Bounds on the spin states of two spin-1 ions joined by a ligand at 95°

The cluster has six orbitals and eight electrons, with model parameters in eV:
- ions A and B: orbitals d₁ and d₂ at ε = −4.4; U = 4, J = 0.8
- ligand L: orbitals x and y at ε = −6; U = 4, J = 1.2
Each atom has Σ εᵢnᵢ + U Σ nᵢ↑nᵢ↓, plus Kanamori's (U − 5J/2)nᵢnⱼ − 2J Sᵢ·Sⱼ + J(c†ᵢ↑c†ᵢ↓cⱼ↓cⱼ↑ + h.c.) for each pair of its orbitals. The hopping −t Σσ (c†ᵢσ cⱼσ + h.c.) has t = 0.44 for A(d₁)–L(x); t = −0.44 for B(d₁)–L(x); t = 0.41 for A(d₁)–L(y) and B(d₁)–L(y).

E(S) is this finite model's lowest energy with total spin S, measured from −26.4 eV, the rounded minimum without hopping. Which spin is lowest, and how much of the Hilbert space does a proof need?

Bounds are rounded outwards (lower ones down, upper ones up, after a tiny safety margin that can shift even round values). Differences and percentages come from the printed numbers, and those marked ≤ are rounded up.

Write n(s) for an atom with n electrons and spin s. The atomic multiplets used below are
- A and B: 1(1/2) at −4.4; 2(1) at −7.2; 2(0) at −5.6; 3(1/2) at −5.2
- L: 2(1) at −11.6; 2(0) at −9.2 and −6.8; 3(1/2) at −12; 4(0) at −12

Sort the states of spin S into classes by the multiplet on each atom, merging classes that differ by a symmetry of the bond pattern. If a state's parts have lengths xₖ, then ⟨H⟩ ≥ Σ fₖxₖ² − 2Σ τₖₗxₖxₗ, where fₖ is class k's atomic energy and τₖₗ, for l < k, is the norm of the hopping between two classes. So this comparison matrix's lowest eigenvalue bounds E(S) from below. H also conserves the parity of the electron count in each of {A(d₁), L(x), L(y), B(d₁)}, A(d₂) and B(d₂), so each parity sector can have its own matrix, and E(S) is at least the least of their bounds. Numerically a lowest state lies in (even, odd, odd) for S = 0, 1 and 2. There the matrix has eight classes for S = 0, eight classes for S = 1 and three classes for S = 2.

class | A L B | f | τ to earlier rows, S = 0 | τ to earlier rows, S = 1 | τ to earlier rows, S = 2 | x² at the bound, S = 2 | true weight
1 | 2(1) 4(0) 2(1) | 0 | – | – | – | 0.864 | 0.864
2 | 2(1) 4(0) 2(0) | 1.6 | no such state | – | no such state | – | –
3 | 3(1/2) 3(1/2) 2(1) | 2 | 0.851 to 1 | 0.851 to 1, 0.601 to 2 | 0.851 to 1 | 0.132 | 0.132
4 | 2(0) 4(0) 2(0) | 3.2 | – | no such state | no such state | – | –
5 | 3(1/2) 3(1/2) 2(0) | 3.6 | 0.851 to 4 | 0.601 to 2 | no such state | – | –
6 | 3(1/2) 2(1) 3(1/2) | 4.4 | 0.425 to 3, 0.737 to 5 | 0.737 to 3, 0.601 to 5 | 0.851 to 3 | 0.004 | 0.004
7 | 3(1/2) 4(0) 1(1/2) | 4.8 | 0.737 to 3, 0.425 to 5 | 0.737 to 3, 0.425 to 5 | no such state | – | –
8 | 3(1/2) 2(0) 3(1/2) | 6.8 | 0.737 to 3, 0.425 to 5 | 0.737 to 3, 0.425 to 5 | no such state | – | –
9 | 3(1/2) 2(0) 3(1/2) | 9.2 | 0.737 to 3, 0.425 to 5 | 0.737 to 3, 0.425 to 5 | no such state | – | –

With their entries unrounded, the matrices' lowest eigenvalues are at least −0.35067, −0.39728 and −0.33198. Next, keep all states below a cut in f. Alone they give an upper bound. Keeping their coupling to the rest, whose own block is replaced by floors from its comparison matrix, gives a lower bound. For S = 2 the cuts keep 1, 9, 13 and 15 of 15 states. The last row is a verified diagonalization, and the others took 0.3 s in all.

method | E(0) | E(1) | E(2)
classes by charge alone | ≥ −0.6773 | ≥ −0.5291 | ≥ −0.3397
classes by multiplet | ≥ −0.3621 | ≥ −0.4480 | ≥ −0.3397
classes by multiplet and parity | ≥ −0.3507 | ≥ −0.3973 | ≥ −0.3320
cut at 1 eV | [−0.351, 0.001] | [−0.398, 0.001] | [−0.332, 0.001]
cut at 3 eV | [−0.3507, −0.3127] | [−0.3301, −0.3127] | [−0.3319, −0.3127]
cut at 6 eV | [−0.3271, −0.3176] | [−0.3287, −0.3224] | [−0.3319, −0.3318]
cut at 10 eV | [−0.3271, −0.3270] | [−0.3287, −0.3286] | [−0.3319, −0.3318]
all states | [−0.32706, −0.32705] | [−0.32868, −0.32867] | [−0.33188, −0.33187]

For S = 2 the multiplet bound in the sector shown misses the last row's upper end by 0.00011 eV, or 0.033% of |E(2)|, which measures the gain from hopping. The ground state is a quintet, and the triplet is 3.19 to 3.21 meV higher. Given its upper bound, the rows down to the cut at 6 eV already exclude the other spins shown. Comparing the bounds by multiplet and parity with each other would wrongly favour S = 1. Successive intervals from S = 0 are in the ratio 1 : 1.98, where a Heisenberg coupling gives 1 : 2 and pure double exchange gives equal ones.

With every hopping scaled, the bound by multiplet and parity and a numerical eigenvector give these brackets.

factor | E(0) | E(1) | E(2) | width/|E(2)|
0.25 | [−0.02256, −0.02243] | [−0.02278, −0.02244] | [−0.02247, −0.02246] | ≤0.05%
0.5 | [−0.0897, −0.0878] | [−0.0931, −0.0880] | [−0.08831, −0.08829] | ≤0.03%
1.5 | [−0.764, −0.671] | [−0.938, −0.676] | [−0.68749, −0.68717] | 0.047%
2 | [−1.307, −1.083] | [−1.663, −1.094] | [−1.11642, −1.11577] | 0.058%